Symmetry sectors of spinless fermions on a bow tie

The bonds ⟨ij⟩ are 1–2, 1–3, 2–3, 3–4, 3–5, 4–5. N fermions have H = Σ [V nᵢnⱼ − t(cᵢ†cⱼ + cⱼ†cᵢ)]. Enclose the lowest eigenvalue E₀, and find its symmetry, for
  (a) N = 3; t = 3; V = 3 on 1–2, 4–5 and −2 elsewhere
  (b) N = 3; t = 3 on 1–2, 4–5 and 1 elsewhere; V = 6
  (c) N = 3; t = 3; V = 2
  (d) N = 3; t = 1; V = 6

Bounds are rounded outwards (lower ones down, upper ones up), and the distance from E₀ to the levels of any other sector is rounded down.

(a) Label each site by its occupation, and order the creation operators by site. A symmetry relabels them, and reordering gives a sign. Split the 10 states by their signs under the site swap (1 2)(4 5) and the site swap (1 4)(2 5). In a sector, the amplitudes of a few configurations fix the rest, and each row below gives Hψ at one of them.

Sector (+ +), on 11010: one level, 6.

Sector (+ −), on 11010, 10110, 10101: [[6, −3, 3], [−6, −4, −6], [6, −6, −4]]. Its characteristic polynomial is x³ + 2x² − 104x − 240 = (x + 10)(x² − 8x − 24). The factor x² − 8x − 24 first vanishes at 4 − 2√10 ≈ −2.32. The lowest root is −10.

Sector (− +), on 11100, 11010, 10101: [[−1, −6, 0], [−3, 0, −3], [0, −6, −4]]. Its polynomial is x³ + 5x² − 32x − 90 = (x − 5)(x² + 10x + 18). The lowest root is −5 − √7 ≈ −7.6458.

Sector (− −), on 11100, 11010, 10110: [[−1, −6, 0], [−3, 0, −3], [0, −6, −4]]. Its polynomial is that of (− +).

So E₀ = −10, in sector (+ −). Every level of the other sectors is at least 2.35 higher. A bound from the fully symmetric sector alone would have been false.

(b) Split the 10 states by their signs under the site swap (1 2)(4 5) and the site swap (1 4)(2 5).

Sector (+ +), on 11010: one level, 9.

Sector (+ −), on 11010, 10110, 10101: [[9, −1, 1], [−2, 12, −6], [2, −6, 12]]. Each diagonal entry, less the sizes of the rest of its row, gives the start of a Gershgorin disc: 7, 4, 4. So no level is below 4.

Sector (− +), on 11100, 11010, 10101: [[18, −2, 0], [−1, 3, −1], [0, −2, 12]]. Its polynomial is x³ − 33x² + 302x − 588. At x = 2.65 − u, it is −(u³ + 25.05u² + 148.1675u + 0.832…), which has no zero for u ≥ 0, and at x = 2.66 it has the other sign, about 0.65. So the lowest root lies between 2.65 and 2.66.

Sector (− −), on 11100, 11010, 10110: [[18, −2, 0], [−1, 3, −1], [0, −2, 12]]. Its polynomial is that of (− +).

So 2.65 ≤ E₀ ≤ 2.66, in sectors (− +) and (− −). Every level of the other sectors is at least 1.34 higher. A bound from the fully symmetric sector alone would have been false.

(c) Split the 10 states by their signs under the site swap (1 2)(4 5) and the site swap (1 4)(2 5).

Sector (+ +), on 11010: one level, 5.

Sector (+ −), on 11010, 10110, 10101: [[5, −3, 3], [−6, 4, −6], [6, −6, 4]]. Its polynomial is x³ − 13x² − 16x + 28 = (x − 14)(x − 1)(x + 2). The lowest root is −2.

Sector (− +), on 11100, 11010, 10101: [[6, −6, 0], [−3, −1, −3], [0, −6, 4]]. Its polynomial is x³ − 9x² − 22x + 204. At x = −4.74 − u, it is −(u³ + 23.22u² + 130.7228u + 0.424…), and at x = −4.73 it is about 0.88. So the lowest root lies between −4.74 and −4.73.

Sector (− −), on 11100, 11010, 10110: [[6, −6, 0], [−3, −1, −3], [0, −6, 4]]. Its polynomial is that of (− +).

So −4.74 ≤ E₀ ≤ −4.73, in sectors (− +) and (− −). Every level of the other sectors is at least 2.73 higher. A bound from the fully symmetric sector alone would have been false.

(d) Split the 10 states by their signs under the site swap (1 2)(4 5) and the site swap (1 4)(2 5).

Sector (+ +), on 11010: one level, 7.

Sector (+ −), on 11010, 10110, 10101: [[7, −1, 1], [−2, 12, −2], [2, −2, 12]]. Gershgorin's discs start at 5, 8, 8. So no level is below 5.

Sector (− +), on 11100, 11010, 10101: [[18, −2, 0], [−1, 5, −1], [0, −2, 12]]. Its polynomial is x³ − 35x² + 362x − 1020. At x = 4.58 − u, it is −(u³ + 21.26u² + 104.3292u + 0.142…), and at x = 4.59 it is about 0.90. So the lowest root lies between 4.58 and 4.59.

Sector (− −), on 11100, 11010, 10110: [[18, −2, 0], [−1, 5, −1], [0, −2, 12]]. Its polynomial is that of (− +).

So 4.58 ≤ E₀ ≤ 4.59, in sectors (− +) and (− −). Every level of the other sectors is at least 0.41 higher. A bound from the fully symmetric sector alone would have been false.